Sharing out the kinetic energy in LiH₆⁸⁺ as a centred trigonal antiprism

Nucleus 1 (charge 3) is at (0,0,0); nuclei 2–4 (charge 1) are at height z = 1.44, 0.72 from the z axis, at azimuths 0°, 120° and 240°; nuclei 5–7 (charge 1) are at height z = −1.44, 0.72 from the z axis, at azimuths 60°, 180° and 300°. They are held fixed. An electron in ℝ³, at distances r₁, …, r₇ from them, has H = −½Δ − 3/r₁ − 1/r₂ − … − 1/r₇ in atomic units. How well do fragments of fewer than 7 nuclei bound its ground energy E from below?

Bounds are rounded outwards (lower ones down, upper ones up). Gaps, and the percentages of them closed, come from the printed bounds.

The point group D₃d makes the sites within {2–7} equivalent. The distances are
site | to 1 | to 2 | to 3 | to 4 | to 5 | to 6 | to 7
1 | 0 | 1.61 | 1.61 | 1.61 | 1.61 | 1.61 | 1.61
2 | 1.61 | 0 | 1.25 | 1.25 | 2.97 | 3.22 | 2.97

If H is an average of Hamiltonians with charges on fewer sites, E is at least the average of their ground energies, since H's ground state is a trial state for each of these fragments. If each fragment's weight is shared among its images under D₃d, it's enough to match the total charges 3 on {1} and 6 on {2–7}. Single atoms do best with charge 9 each and the weights 1/3 and 2/3, which gives E ≥ −40.5. For more sites, a search with linear programs picks weights, and charges in steps of 0.5. Beyond pairs it skips some sets of sites, favouring the most spread out. Pairs are certified in spheroidal coordinates, larger fragments by Birman–Schwinger.

With nearest-neighbour pairs:
−½Δ − 4.5/r₁ − 4.5/r₂ (sites 1.61 apart) ≥ −13.02, weight 2/3
−½Δ − 4.5/r₂ − 4.5/r₃ (sites 1.25 apart) ≥ −14.06, weight 1/3
The charges add up: (2/3)(4.5) = 3 on {1}; (2/3)(4.5) + (1/3)(9) = 6 on {2–7}. So E ≥ −(2/3)(13.02) − (1/3)(14.06) ≥ −13.37.

With all pairs:
−½Δ − 4.5/r₁ − 4.5/r₂ (sites 1.61 apart) ≥ −13.02, weight 2/3
−½Δ − 4.5/r₂ − 4.5/r₆ (sites 3.22 apart) ≥ −11.53, weight 1/3
The charges add up: (2/3)(4.5) = 3 on {1}; (2/3)(4.5) + (1/3)(9) = 6 on {2–7}. So E ≥ −(2/3)(13.02) − (1/3)(11.53) ≥ −12.53.

With triples:
−½Δ − 3/r₁ − 3/r₂ − 3/r₆ (sites 1.61, 1.61, 3.22 apart) ≥ −8.31, weight 1
Its images average to H, so E ≥ −8.31.

With quadruples:
−½Δ − 3/r₁ − 2/r₂ − 1.5/r₃ − 2.5/r₆ (sites 1.61, 1.61, 1.61, 1.25, 3.22, 2.97 apart) ≥ −8.30, weight 1
Its images average to H, so E ≥ −8.30.

All 7 nuclei together, with 17 Sturmian shells each, give −8.255 ≤ E ≤ −8.207 in 2.5 s. Gaps are measured from −8.207.
fragments | site sets tried | lower | gap/(−E) | previous gap closed | added time
atoms | 2 | −40.5 | 393% | – | –
nearest-neighbour pairs | 2 | −13.37 | 63% | 84% | 0.1 s
all pairs | 4 | −12.53 | 53% | 16% | 90 ms
triples | 5 | −8.31 | 1.3% | 98% | 3.2 s
quadruples | 5 | −8.30 | 1.1% | 10% | 13 s
About 48% of the last gap is slack in the fragments' own floors, judging by uncertified energies.

By weight, the chosen pairs are 2.15 apart, against 2.13 over all 21 pairs. Searching again without one pair and its equivalents takes −12.53 to −18.94 for {1,2} and −12.57 for {2,6}. The pair bound lets each fragment choose its own state, with these uncertified moments:
state | ⟨−½Δ⟩ | ⟨1/r⟩ at 1 | ⟨1/r⟩ at 2–7
{1,2}, charges 4.5, 4.5 | 9.69 | 2.52 | 2.52
{2,6}, charges 4.5, 4.5 | 10.1 | – | 2.40
all 7 | 4.5 | 2.99 | 0.625
On average they pay 9.83 of kinetic energy for 22.4 of attraction, where the real state pays 4.5 for 12.7.

The nuclei repel by at least 18.94, so the −13.37 from nearest-neighbour pairs, unlike the atoms' bound, puts this geometry above −4.5, the energy of Li²⁺ and 6 distant bare nuclei.